What does it cost to align the spins of In³²⁺?

In³²⁺ (chlorine-like indium) has 17 electrons and a fixed nucleus, with H = Σᵢ(−½∇ᵢ² − 49/rᵢ) + W (continuum, nonrelativistic, atomic units), where W sums 1/rᵢⱼ over 136 pairs. Bound the lowest energy E(S) at total spin S = 1/2, 3/2, 5/2, 7/2, 9/2, 11/2, 13/2, 15/2 and 17/2, and compare it with the ground state's, E₀.

Bounds, including those on the percentage cost of full polarization, are rounded outwards (lower ones down, upper ones up). Gaps and percentages come from the printed numbers.

The Hartree–Fock determinant [Ne] 3s² 3p⁵ ²P° gives E₀ ≤ −4972.5. A multiplet of spin S or more has a component with 17/2 + S electrons up and 17/2 − S down, which fill levels separately. Without W, shell n holds n² of each at −1200.5/n²:

S | up, by shell | down, by shell | Σ 1/(2n²) | E(S) ≥
1/2 | 1 + 4 + 4 | 1 + 4 + 3 | 43/18 | −5735.8
3/2 | 1 + 4 + 5 | 1 + 4 + 2 | 43/18 | −5735.8
5/2 | 1 + 4 + 6 | 1 + 4 + 1 | 43/18 | −5735.8
7/2 | 1 + 4 + 7 | 1 + 4 | 43/18 | −5735.8
9/2 | 1 + 4 + 8 | 1 + 3 | 167/72 | −5569.0
11/2 | 1 + 4 + 9 | 1 + 2 | 9/4 | −5402.3
13/2 | 1 + 4 + 9 + 1 | 1 + 1 | 69/32 | −5177.2
15/2 | 1 + 4 + 9 + 2 | 1 | 33/16 | −4952.1
17/2 | 1 + 4 + 9 + 3 | 0 | 51/32 | −3826.6

This already excludes S ≥ 15/2 for the ground state. Smearing the 17 electrons to Gaussians of width s lowers their repulsion, and their difference from a screening charge (charges q shaped like exp(−r²/a²)) has a positive Coulomb energy. Dropping that square gives Onsager's inequality W ≥ Σᵢu(rᵢ) − D, with u(r) = maxₛ[Σq erf(r/√(a² + s²))/r − 1/(√(2π)s)] and D = ΣΣqq′/√(π(a² + a′²)). That leaves independent electrons, whose lowest levels we add up. In −½∇² − 49/r + u with no condition on the spin, (q, a) = (1.8, 0.031), (6.8, 0.093), (8.3, 0.28) gives D ≤ 754.79 and, per electron, the lower bounds 1s² −1064.34, 2s² −210.58, 2p⁶ −202.58, 3s² −79.48, 3p⁵ −76.43, so E₀ ≥ −4306.43 − 754.79 ≥ −5061.3.

Refitting the screening for each S, and taking a determinant of that spin, brackets each excitation energy:

S | determinant | E(S) ≤ | E(S) ≥ | E(S) − E₀
1/2 | [Ne] 3s² 3p⁵ | −4972.5 | −5061.3 | 0 to 88.8
3/2 | [Ne] 3s² 3p⁴ 3d | −4967.6 | −5056.2 | 0 to 93.7
5/2 | [Ne] 3s² 3p³ 3d² | −4963.4 | −5051.0 | 0 to 97.9
7/2 | [Ne] 3s 3p³ 3d³ | −4956.3 | −5042.7 | 0 to 105.0
9/2 | 1s² 2s² 2p⁵ 3s 3p³ 3d⁴ | −4829.6 | −4910.9 | 61.6 to 231.7
11/2 | 1s² 2s² 2p⁴ 3s 3p³ 3d⁵ | −4701.4 | −4776.8 | 195.7 to 359.9
13/2 | 1s² 2s² 2p³ 3s 3p³ 3d⁵ 4s | −4540.6 | −4608.7 | 363.8 to 520.7
15/2 | 1s² 2s 2p³ 3s 3p³ 3d⁵ 4s 4p | −4368.8 | −4429.2 | 543.3 to 692.5
17/2 | 1s 2s 2p³ 3s 3p³ 3d⁵ 4s 4p² | −3330.0 | −3372.7 | 1599.8 to 1731.3

Here are the certificates for four of these rows. For S = 7/2, (q, a) = (1.9, 0.032), (6.8, 0.098), (8.1, 0.26) and D ≤ 765.30 (the unrounded sum of self-energies near 45.0, 188, 101 and cross terms near 141, 66.3, 224). For S = 9/2, (q, a) = (1.9, 0.032), (6.1, 0.099), (8.9, 0.26) and D ≤ 735.22 (the unrounded sum of self-energies near 45.0, 150, 122 and cross terms near 126, 72.8, 220). For S = 13/2, (q, a) = (1.5, 0.03), (3.2, 0.08), (6.9, 0.19), (5.3, 0.36) and D ≤ 635.14 (the unrounded sum of self-energies near 29.9, 51.1, 100, 31.1 and cross terms near 63.4, 60.7, 24.8, 121, 51.9, 101). For S = 17/2, (q, a) = (1.1, 0.041), (3, 0.094), (8.2, 0.22), (4.7, 0.5) and D ≤ 509.86 (the unrounded sum of self-energies near 11.8, 38.2, 122, 17.6 and cross terms near 36.3, 45.5, 11.6, 116, 31.3, 79.6). Lower bounds on the filled levels:

subshell | S = 7/2 | S = 9/2 | S = 13/2 | S = 17/2
1s | 1↑ 1↓ −1064.38 | 1↑ 1↓ −1069.02 | 1↑ 1↓ −1082.86 | 1↑ −1107.08
2s | 1↑ 1↓ −209.60 | 1↑ 1↓ −211.61 | 1↑ 1↓ −218.77 | 1↑ −228.53
2p | 3↑ 3↓ −201.68 | 3↑ 2↓ −204.17 | 3↑ −212.49 | 3↑ −224.01
3s | 1↑ −79.10 | 1↑ −79.42 | 1↑ −81.83 | 1↑ −85.34
3p | 3↑ −76.01 | 3↑ −76.41 | 3↑ −79.11 | 3↑ −83.05
3d | 3↑ −70.74 | 4↑ −71.22 | 5↑ −74.32 | 5↑ −78.62
4s | empty | empty | 1↑ −42.00 | 1↑ −43.24
4p | empty | empty | empty | 2↑ −42.16

So E(7/2) ≥ −4277.39 − 765.30 ≥ −5042.7, E(9/2) ≥ −4175.64 − 735.22 ≥ −4910.9, E(13/2) ≥ −3973.49 − 635.14 ≥ −4608.7 and E(17/2) ≥ −2862.79 − 509.86 ≥ −3372.7. As −4910.9 > −4972.5, every ground state of In³²⁺ has S ≤ 7/2. S = 7/2 is not excluded: its determinant is 16.2 above the best one, but its gap is 86.4. Between neighbouring rows the bounds prove E(7/2) < E(9/2), E(9/2) < E(11/2), E(11/2) < E(13/2), E(13/2) < E(15/2) and E(15/2) < E(17/2).

Each gap, split by evaluating the steps in the determinant, against its exchange energy X (uncertified):

S | gap | smearing loss | dropped square | the rest | X | gap/X
1/2 | 88.8 | 40.6 | 47.4 | 0.8 | 99.8 | 0.89
3/2 | 88.6 | 40.3 | 47.5 | 0.8 | 100 | 0.89
5/2 | 87.6 | 39.8 | 47.1 | 0.7 | 101 | 0.87
7/2 | 86.4 | 39.2 | 46.5 | 0.7 | 103 | 0.84
9/2 | 81.3 | 36.7 | 44.0 | 0.6 | 100 | 0.81
11/2 | 75.4 | 33.7 | 41.1 | 0.6 | 98.6 | 0.76
13/2 | 68.1 | 30.6 | 37.0 | 0.5 | 94.8 | 0.72
15/2 | 60.4 | 26.7 | 33.2 | 0.5 | 93.0 | 0.65
17/2 | 42.7 | 16.1 | 26.2 | 0.4 | 81.3 | 0.53

From S = 1/2 to 17/2 the antiparallel pairs, which no Fermi hole keeps apart, go from 72 to 0, and the smearing loss from 41% to 20% of X. Full polarization costs between 32.1% and 34.3% of the total binding energy.